Bounds on the spin states of two spin-1 ions joined by two ligands at 80°

The cluster has eight orbitals and 12 electrons, with model parameters in eV:
- ions A and B: orbitals d₁ and d₂ at ε = −4.4; U = 4, J = 0.8
- ligands L and M: orbitals x and y at ε = −8; U = 4, J = 0.8
Each atom has Σ εᵢnᵢ + U Σ nᵢ↑nᵢ↓, plus Kanamori's (U − 5J/2)nᵢnⱼ − 2J Sᵢ·Sⱼ + J(c†ᵢ↑c†ᵢ↓cⱼ↓cⱼ↑ + h.c.) for each pair of its orbitals. The hopping −t Σσ (c†ᵢσ cⱼσ + h.c.) has t = 0.51 for A(d₁)–L(x) and A(d₁)–M(x); t = −0.51 for B(d₁)–L(x) and B(d₁)–M(x); t = 0.61 for A(d₁)–L(y), B(d₁)–L(y), A(d₁)–M(y) and B(d₁)–M(y); t = −0.1 for A(d₁)–B(d₁).

E(S) is this finite model's lowest energy with total spin S, measured from −46.4 eV, the rounded minimum without hopping. Which spin is lowest, and how much of the Hilbert space does a proof need?

Bounds are rounded outwards (lower ones down, upper ones up, after a tiny safety margin that can shift even round values). Unless stated otherwise, differences and percentages come from the printed numbers.

Write n(s) for an atom with n electrons and spin s. The atomic multiplets used below are
- A and B: 1(1/2) at −4.4; 2(1) at −7.2; 2(0) at −5.6; 3(1/2) at −5.2
- L and M: 2(1) at −14.4; 2(0) at −12.8 and −11.2; 3(1/2) at −16; 4(0) at −16

Sort the states of spin S into classes by the multiplet on each atom, merging classes that differ by a symmetry of the bond pattern. If a state's parts have lengths xₖ, then ⟨H⟩ ≥ Σ fₖxₖ² − 2Σ τₖₗxₖxₗ, where fₖ is class k's atomic energy and τₖₗ, for l < k, is the norm of the hopping between two classes. So this comparison matrix's lowest eigenvalue bounds E(S) from below. H also conserves the parity of the electron count in each of {A(d₁), L(x), L(y), M(x), M(y), B(d₁)}, A(d₂) and B(d₂), so each parity sector can have its own matrix, and E(S) is at least the least of their bounds. Numerically a lowest state lies in (even, odd, odd) for S = 0, 1 and 2. There the matrix has nine classes for S = 0, nine classes for S = 1 and four classes for S = 2. Hopping within a class lowers f by the amount shown.

class | A L M B | f | τ to earlier rows, S = 0 | τ to earlier rows, S = 1 | τ to earlier rows, S = 2 | x² at the bound, S = 0 | true weight
1 | 2(1) 4(0) 4(0) 2(1) | 0 | – | – | – | 0.592 | 0.698
2 | 2(1) 4(0) 4(0) 2(0) | 1.6 | no such state | – | no such state | – | –
3 | 3(1/2) 4(0) 3(1/2) 2(1) | 2 | 1.59 to 1, 0.0500 within | 1.59 to 1, 1.12 to 2, 0.100 within | 1.59 to 1, 0.100 within | 0.326 | 0.277
4 | 2(0) 4(0) 4(0) 2(0) | 3.2 | – | no such state | no such state | 0.002 | 0.00001
5 | 3(1/2) 4(0) 3(1/2) 2(0) | 3.6 | 0.0866 to 3, 1.59 to 4, 0.0500 within | 1.12 to 2, 0.0866 to 3, 0.0500 within | no such state | 0.014 | 0.0009
6 | 3(1/2) 3(1/2) 3(1/2) 3(1/2) | 4 | 1.15 to 3, 1.15 to 5 | 1.18 to 3, 0.983 to 5 | 1.22 to 3 | 0.023 | 0.014
7 | 3(1/2) 4(0) 4(0) 1(1/2) | 4.8 | 0.173 to 1, 1.38 to 3, 0.100 to 4, 0.795 to 5 | 0.141 to 1, 0.141 to 2, 1.38 to 3, 0.795 to 5 | no such state | 0.029 | 0.004
8 | 3(1/2) 4(0) 2(1) 3(1/2) | 5.6 | 0.562 to 3, 0.974 to 5 | 0.974 to 3, 0.795 to 5 | 1.12 to 3 | 0.004 | 0.002
9 | 3(1/2) 4(0) 2(0) 3(1/2) | 7.2 | 0.974 to 3, 0.562 to 5 | 0.974 to 3, 0.562 to 5 | no such state | 0.006 | 0.004
10 | 3(1/2) 4(0) 2(0) 3(1/2) | 8.8 | 0.974 to 3, 0.562 to 5 | 0.974 to 3, 0.562 to 5 | no such state | 0.004 | 0.0002

With their entries unrounded, the matrices' lowest eigenvalues are at least −1.2191, −1.4962 and −1.0334. Next, keep all states below a cut in f. Alone they give an upper bound. Keeping their coupling to the rest, whose own block is replaced by floors from its comparison matrix, gives a lower bound. For S = 0 the cuts keep 1, 17, 129 and 214 of 336 states. The last row is a verified diagonalization, and the others took 1.1 s in all.

method | E(0) | E(1) | E(2)
classes by charge alone | ≥ −2.1594 | ≥ −1.8251 | ≥ −1.1371
classes by multiplet | ≥ −1.4997 | ≥ −1.9516 | ≥ −1.1371
classes by multiplet and parity | ≥ −1.2191 | ≥ −1.4962 | ≥ −1.0334
cut at 1 eV | [−1.220, 0.001] | [−1.497, 0.001] | [−1.034, 0.001]
cut at 3 eV | [−1.220, −0.880] | [−1.032, −0.878] | [−0.987, −0.875]
cut at 6 eV | [−1.0103, −0.9768] | [−1.0027, −0.9802] | [−0.9869, −0.9868]
cut at 10 eV | [−1.0103, −1.0102] | [−1.0027, −1.0026] | [−0.9869, −0.9868]
all states | [−1.01024, −1.01023] | [−1.00265, −1.00264] | [−0.98684, −0.98683]

For S = 0 the multiplet bound in the sector shown misses the last row's upper end by 0.20887 eV, or 21% of |E(0)|, which measures the gain from hopping. Making the true state's couplings between classes all negative accounts for <0.1% of the unrounded slack; that part is interference around loops of classes. Finer classes needn't help: for S = 1, splitting the charge classes by multiplet lowers the bound. The ground state is a singlet, and the triplet is 7.58 to 7.60 meV higher. Given its upper bound, the rows down to the cut at 6 eV already exclude the other spins shown. Comparing the bounds by multiplet and parity with each other would wrongly favour S = 1. Successive intervals from S = 0 are in the ratio 1 : 2.08, where a Heisenberg coupling gives 1 : 2 and pure double exchange gives equal ones.

With every hopping scaled, the bound by multiplet and parity and a numerical eigenvector give these brackets.

factor | E(0) | E(1) | E(2) | width/|E(0)|
0.25 | [−0.0805, −0.0779] | [−0.0830, −0.0776] | [−0.0784, −0.0771] | 3.3%
0.5 | [−0.321, −0.295] | [−0.357, −0.293] | [−0.2997, −0.2907] | 8.8%
1.5 | [−2.507, −1.931] | [−3.105, −1.913] | [−1.972, −1.872] | 30%
2 | [−4.432, −3.008] | [−5.367, −3.059] | [−3.005, −2.848] | 47%